BC₃²²⁺ as an irregular planar cluster: a lower bound from the local energy of a combination of Slater functions

An electron moves around these fixed nuclei, with positions (x, y, z) in bohr:
  1: charge 5 at (−0.8, −0.08, 0)
  2: charge 6 at (−0.2, −0.21, 0)
  3: charge 6 at (0.07, 0.48, 0)
  4: charge 6 at (0.61, −0.23, 0)
E is the ground-state energy. In atomic units, without the constant repulsion between the nuclei, H = −∇²/2 + V, where V is the sum over the nuclei of −(charge)/(distance from the nucleus). Write Δ for ∇².
A variational calculation with many Gaussians gives E ≈ −42.31 (computed). The task is to prove a lower bound without a basis set.

Terms that are alike share a coefficient, and are written as sums:
  Σ is over all the nuclei
  Σ_B is over nucleus 2
  Σ_C is over nucleus 3
  Σ_D is over nucleus 4
  Σ_K is over the pair (1, 2), 0.61 apart
  Σ_L is over the pair (2, 3), 0.74 apart
  Σ_M is over the pair (2, 4), 0.81 apart
  Σ_N is over the pair (3, 4), 0.89 apart
  Σ_O is over the pair (1, 3), 1.0 apart
Inside a sum, a is the electron's distance from the first nucleus and b from the second. So |∇a| = 1 and Δa = 2/a, and c = ∇a·∇b is the cosine of the angle between the directions to the two nuclei. Also r² = x² + y² + z².

For a positive function P, which may have cusps but no kink across a surface, the local energy of φ = P is
  W = Hφ/φ = V − ΔP/(2P).
For any state ψ, integration by parts gives ⟨ψ|H − W|ψ⟩ = ∫|∇ψ − ψ∇φ/φ|²/2 ≥ 0, so E ≥ inf W (Barta's inequality). If P is a linear combination of fixed functions, W ≥ a given bound is one linear constraint on the coefficients for each point, so the best bound comes from linear programs, and needs no integrals. Only a few constraints are active. Adding a multiple of f to P changes W at the rate ((V − W)f − Δf/2)/P. The sum of these rates, weighted by the active constraints' Lagrange multipliers, is the rate at which the best bound starts to change, so it gives the coefficient's sign. The exception is an f that outgrows P far away, as a negative coefficient would then make P negative. Limits are for ε → 0⁺. Where W diverges, the constraint is that its leading coefficient is not negative, and the rates are those of that coefficient. The rates use the printed coefficients. Multipliers and optimized values are only computed. The multipliers add up to 1, apart from those where W diverges, and negligible ones are left out. “Proved” means that P > 0 and W ≥ the bound were verified for all configurations by interval arithmetic on boxes, with 1/r as a coordinate far away, and with each pole bounded through its coefficient. Proved bounds are rounded down, and the gaps and their percentages come from the bounds and E as printed.

Far away, W tends to −k²/2 if P falls off as exp(−kr), so the bound can only approach E if k ≤ √(−2E) ≈ 9.20. Start with equal orbitals on all the nuclei, P = Σ(exp(−8.7a)). At a nucleus, W has a pole with coefficient 8.7/P minus the charge. For one nucleus of each kind:
  nucleus 1: P ≈ 1.005, coefficient 3.657
  nucleus 2: P ≈ 1.007, coefficient 2.640
  nucleus 3: P ≈ 1.002, coefficient 2.683
  nucleus 4: P ≈ 1.001, coefficient 2.691
No pole is negative, and E ≥ −63 is proved, which leaves a gap of 21 to the computed E. W is lowest at (0.17, 0.02, 0), 0.44 from nucleus 2, which is constraint (1).

Each new term comes from a scan of simple ones, with exponents and constants sized from the variational calculation. Every candidate in turn is added, with all the coefficients roughly optimized, and is set aside if that fails or makes them very large. One of the rest is picked by how close its bound comes to the computed E, with a penalty for a long formula. The other candidates shown are sampled afterwards, favouring those that gain, but leaving out any that beat it or nearly tie. Pairs of the candidates shown are tried too, though some may be skipped. A pair is kept only if it looks clearly better than those tried that include the term picked and have no tiny coefficient. The search also tries dropping a term that it added earlier. These tries are reported only when they are adopted.

Round 1. About 170 candidates are tried for a term βf, including these:
  f = Σ_B(a² exp(−8.7a)), Δf = Σ_B((6 − 52.2a + 75.69a²) exp(−8.7a)). It outgrows P far away, so β ≥ 0.
  f = Σ_K(exp(−4.35a − 4.35b)/(a + b)), Δf = Σ_K((−8.7/(a(a + b)) − 8.7/(b(a + b)) + 37.845(1 + c)/(a + b) − 2/(a(a + b)²) − 2/(b(a + b)²) + 17.4(1 + c)/(a + b)² + 4(1 + c)/(a + b)³) exp(−4.35a − 4.35b)).
  f = Σ_C(exp(−15a)), Δf = Σ_C((225 − 30/a) exp(−15a)).
  f = Σ_L((a + b)² exp(−4.35a − 4.35b)), Δf = Σ_L((4(a + b)/a − 8.7(a + b)²/a + 4(a + b)/b − 8.7(a + b)²/b + 4(1 + c) − 34.8(1 + c)(a + b) + 37.845(1 + c)(a + b)²) exp(−4.35a − 4.35b)). It outgrows P far away, so β ≥ 0.
  f = Σ_D(a exp(−15a)), Δf = Σ_D((2/a − 60 + 225a) exp(−15a)).
With all the coefficients optimized again:
  f | rate at (1) | best β | bound
  Σ_B(a² exp(−8.7a)) | 2.1 | 16 | −54.5
  Σ_K(exp(−4.35a − 4.35b)/(a + b)) | −0.41 | no gain (meaning under about 1% of what is left to gain)
  Σ_C(exp(−15a)) | −1.0 | −0.30 | −62.3
  Σ_L((a + b)² exp(−4.35a − 4.35b)) | 8.4 | 19 | −51.4
  Σ_D(a exp(−15a)) | −0.19 | −7.7 | −61.7
Keep Σ_L((a + b)² exp(−4.35a − 4.35b)), so that P = Σ(exp(−8.7a)) + β Σ_L((a + b)² exp(−4.35a − 4.35b)).
With β = 19, E ≥ −51.5 is proved, which leaves a gap of 9.2.
At the optimum, the active constraints are:
  (1) (−0.55, −0.18, 0), 0.27 from nucleus 1: multiplier 0.8
  (2) (−0.17, −0.12, 0), 0.095 from nucleus 2: multiplier 0.2

Round 2. About 170 candidates are tried for a term γf, including these:
  f = Σ_B(a² exp(−30a)), Δf = Σ_B((6 − 180a + 900a²) exp(−30a)).
  f = Σ_L(exp(−4.35a − 8.7b)), Δf = Σ_L((−8.7/a − 17.4/b + 18.9225(5 + 4c)) exp(−4.35a − 8.7b)).
  f = Σ_M(a exp(−8.7b)), Δf = Σ_M((2/a − 17.4a/b + 75.69a − 17.4c) exp(−8.7b)).
  f = Σ_K(a exp(−8.7b)), Δf = Σ_K((2/a − 17.4a/b + 75.69a − 17.4c) exp(−8.7b)).
  f = Σ_O((b − a) exp(−8.7b)), Δf = Σ_O((−2/a + 2/b − 17.4(b − a)/b + 17.4(c − 1) + 75.69(b − a)) exp(−8.7b)).
  f = Σ_O((a − b) exp(−8.7a)), Δf = Σ_O((2/a − 17.4(a − b)/a − 2/b + 17.4(c − 1) + 75.69(a − b)) exp(−8.7a)).
  f = exp(−8.7√(0.2 + r²)), Δf = (75.69r²/(0.2 + r²) + 8.7r²/((0.2 + r²)√(0.2 + r²)) − 26.1/√(0.2 + r²)) exp(−8.7√(0.2 + r²)).
With all the coefficients optimized again:
  f | rates at (1), (2) | weighted sum | best γ | bound
  Σ_B(a² exp(−30a)) | −0.0026, 0.078 | 0.014 | 15 | −51.2
  Σ_L(exp(−4.35a − 8.7b)) | −0.014, 0.036 | −0.004 | no gain
  Σ_M(a exp(−8.7b)) | −0.00052, −0.022 | −0.0048 | no gain
  Σ_K(a exp(−8.7b)) | −2.5, 5.8 | −0.84 | −0.41 | −51.2
  Σ_O((b − a) exp(−8.7b)) | −0.0013, 0.044 | 0.0078 | no gain
  Σ_O((a − b) exp(−8.7a)) | 3.6, 0.059 | 2.9 | 0.72 | −49.9
  exp(−8.7√(0.2 + r²)) | −0.036, −0.29 | −0.087 | −5.7 | −51.0
Keep Σ_O((a − b) exp(−8.7a)), so that P = Σ(exp(−8.7a)) + β Σ_L((a + b)² exp(−4.35a − 4.35b)) + γ Σ_O((a − b) exp(−8.7a)).
With γ = 0.7 and β = 15, E ≥ −50 is proved, which leaves a gap of 7.7.
At the optimum, the active constraints are:
  (1) (0.367, −0.206, 0), 0.24 from nucleus 4: multiplier 0.85
  (2) (−0.16, −0.1, 0), 0.12 from nucleus 2: multiplier 0.15

Round 3. About 170 candidates are tried for a term δf, including these:
  f = Σ_C(a exp(−15a)), Δf = Σ_C((2/a − 60 + 225a) exp(−15a)).
  f = z² exp(−8.7√(0.2 + r²))/(0.2 + r²), Δf = (2/(0.2 + r²) − 60.9z²/((0.2 + r²)√(0.2 + r²)) − 14z²/(0.2 + r²)² + 75.69r²z²/(0.2 + r²)² + 43.5r²z²/((0.2 + r²)²√(0.2 + r²)) + 8r²z²/(0.2 + r²)³) exp(−8.7√(0.2 + r²)).
  f = Σ_N((b² − a²) exp(−15b)), Δf = Σ_N((30a²/b − 90b − 225a² + 60ac + 225b²) exp(−15b)).
  f = Σ_O(exp(−8.7a − 4.35b)), Δf = Σ_O((−17.4/a − 8.7/b + 18.9225(5 + 4c)) exp(−8.7a − 4.35b)).
  f = Σ_D(exp(−15a)), Δf = Σ_D((225 − 30/a) exp(−15a)).
  f = Σ_K((a + b) exp(−4.35a − 4.35b)), Δf = Σ_K((2/a − 8.7(a + b)/a + 2/b − 8.7(a + b)/b − 17.4(1 + c) + 37.845(1 + c)(a + b)) exp(−4.35a − 4.35b)).
  f = Σ_B(a² exp(−30a)).
With all the coefficients optimized again:
  f | rates at (1), (2) | weighted sum | best δ | bound
  Σ_C(a exp(−15a)) | −0.0034, −0.0072 | −0.0040 | no gain
  z² exp(−8.7√(0.2 + r²))/(0.2 + r²) | −0.059, −0.089 | −0.064 | −21 | −48.8
  Σ_N((b² − a²) exp(−15b)) | 5.1, −0.000081 | 4.3 | 0.14 | −49.4
  Σ_O(exp(−8.7a − 4.35b)) | −0.00033, −0.015 | −0.0025 | no gain
  Σ_D(exp(−15a)) | −5.8, −0.0014 | −4.9 | −0.28 | −49.4
  Σ_K((a + b) exp(−4.35a − 4.35b)) | −0.065, −0.22 | −0.088 | no gain
  Σ_B(a² exp(−30a)) | −0.000018, 0.043 | 0.0064 | 33 | −49.8
Keep z² exp(−8.7√(0.2 + r²))/(0.2 + r²), so that P = Σ(exp(−8.7a)) + β Σ_L((a + b)² exp(−4.35a − 4.35b)) + γ Σ_O((a − b) exp(−8.7a)) + δz² exp(−8.7√(0.2 + r²))/(0.2 + r²).
With δ = −20, γ = 0.7 and β = 16, E ≥ −48.9 is proved, which leaves a gap of 6.6.
At the optimum, the active constraints are:
  (1) (0.38, −0.22, 0), 0.23 from nucleus 4: multiplier 0.84
  (2) (−0.18, −0.11, 0), 0.10 from nucleus 2: multiplier 0.1
  (3) (0.04, −0.05, 0.29), 0.41 from nucleus 2: multiplier 0.06

Round 4. So far k = 8.7. Try other values in P = Σ(exp(−ka)) + β Σ_L((a + b)² exp(−0.5ka − 0.5kb)) + γ Σ_O((a − b) exp(−ka)) + δz² exp(−k√(0.2 + r²))/(0.2 + r²), optimizing the coefficients for each:
  k = 6.6: −47.91
  k = 7.3: −48.00
  k = 8: −47.95
  k = 8.6: −48.54
  k = 8.7: −48.80
  k = 9.1: −50.04
Keep k = 6.6, so that P = Σ(exp(−6.6a)) + β Σ_L((a + b)² exp(−3.3a − 3.3b)) + γ Σ_O((a − b) exp(−6.6a)) + δz² exp(−6.6√(0.2 + r²))/(0.2 + r²).
With δ = −2, γ = 0.5 and β = 1.6, E ≥ −48 is proved, which leaves a gap of 5.7.
At the optimum, the active constraints are:
  (1) (−0.16, −0.04, 0), 0.17 from nucleus 2: multiplier 0.7
  (2) (−0.02, 0.03, 0.18), 0.35 from nucleus 2: multiplier 0.3
  (3) (ε − 0.8, −0.08, 0), on nucleus 1: the coefficient of 1/ε in W, multiplier 0.04

Round 5. About 170 candidates are tried for a term ηf, including these:
  f = Σ_M(exp(−7.5a − 7.5b)), Δf = Σ_M((−15/a − 15/b + 112.5(1 + c)) exp(−7.5a − 7.5b)).
  f = Σ_M(ab exp(−3.3a − 3.3b)), Δf = Σ_M((2a/b + 2b/a − 6.6a(2 + c) − 6.6b(2 + c) + 2c + 21.78ab(1 + c)) exp(−3.3a − 3.3b)).
  f = Σ_K(a exp(−6.6b)), Δf = Σ_K((2/a − 13.2a/b + 43.56a − 13.2c) exp(−6.6b)).
  f = Σ_N(exp(−6.6a − 3.3b)), Δf = Σ_N((−13.2/a − 6.6/b + 10.89(5 + 4c)) exp(−6.6a − 3.3b)).
  f = Σ_L(a² exp(−6.6b)), Δf = Σ_L((6 − 13.2a²/b + 43.56a² − 26.4ac) exp(−6.6b)).
  f = Σ_L((a + b) exp(−3.3a − 3.3b)), Δf = Σ_L((2/a − 6.6(a + b)/a + 2/b − 6.6(a + b)/b − 13.2(1 + c) + 21.78(1 + c)(a + b)) exp(−3.3a − 3.3b)).
  f = Σ_L(exp(−5.28a − 1.32b)), Δf = Σ_L((−10.56/a − 2.64/b + 1.7424(17 + 8c)) exp(−5.28a − 1.32b)).
With all the coefficients optimized again:
  f | rates at (1), (2), (3) | weighted sum | best η | bound
  Σ_M(exp(−7.5a − 7.5b)) | −0.027, −0.028, −0.0000024 | −0.027 | −5.1 | −47.8
  Σ_M(ab exp(−3.3a − 3.3b)) | −0.15, 0.40, −0.011 | 0.015 | no gain
  Σ_K(a exp(−6.6b)) | 2.0, 2.0, −0.033 | 2.0 | 0.14 | −47.7
  Σ_N(exp(−6.6a − 3.3b)) | −0.11, −0.063, −0.00010 | −0.096 | −1.7 | −47.8
  Σ_L(a² exp(−6.6b)) | −0.32, −1.1, −0.0040 | −0.55 | −0.45 | −47.7
  Σ_L((a + b) exp(−3.3a − 3.3b)) | 0.33, 3.1, −0.071 | 1.2 | 1.6 | −46.7
  Σ_L(exp(−5.28a − 1.32b)) | 5.3, 4.1, −0.099 | 4.9 | 0.62 | −46.5
Keep Σ_L(exp(−5.28a − 1.32b)), so that P = Σ(exp(−6.6a)) + β Σ_L((a + b)² exp(−3.3a − 3.3b)) + γ Σ_O((a − b) exp(−6.6a)) + δz² exp(−6.6√(0.2 + r²))/(0.2 + r²) + η Σ_L(exp(−5.28a − 1.32b)).
With η = 0.6, δ = −1.5, γ = 0.53 and β = 1, E ≥ −46.6 is proved, which leaves a gap of 4.3.

So far, P = Σ(exp(−6.6a)) + Σ_L((a + b)² exp(−3.3a − 3.3b)) + 0.53 Σ_O((a − b) exp(−6.6a)) − 1.5z² exp(−6.6√(0.2 + r²))/(0.2 + r²) + 0.6 Σ_L(exp(−5.28a − 1.32b))
gives E ≥ −46.6. The gap is 10% of the binding energy, −E.

The search went further. Those steps are left out, as each gained little or was not proved, but they did lead to a better bound. The best one proved is E ≥ −46.3, which leaves a gap of 4.0, and comes from
  P = Σ(exp(−6.6a)) + 1.7 Σ_L((a + b)² exp(−3.3a − 3.3b)) + 0.5 Σ_O((a − b) exp(−6.6a)) − 2.3z² exp(−6.6√(0.2 + r²))/(0.2 + r²) + 0.8 Σ_L(exp(−5.28a − 1.32b)) − 0.2 Σ_M((a − b) exp(−6.6a)).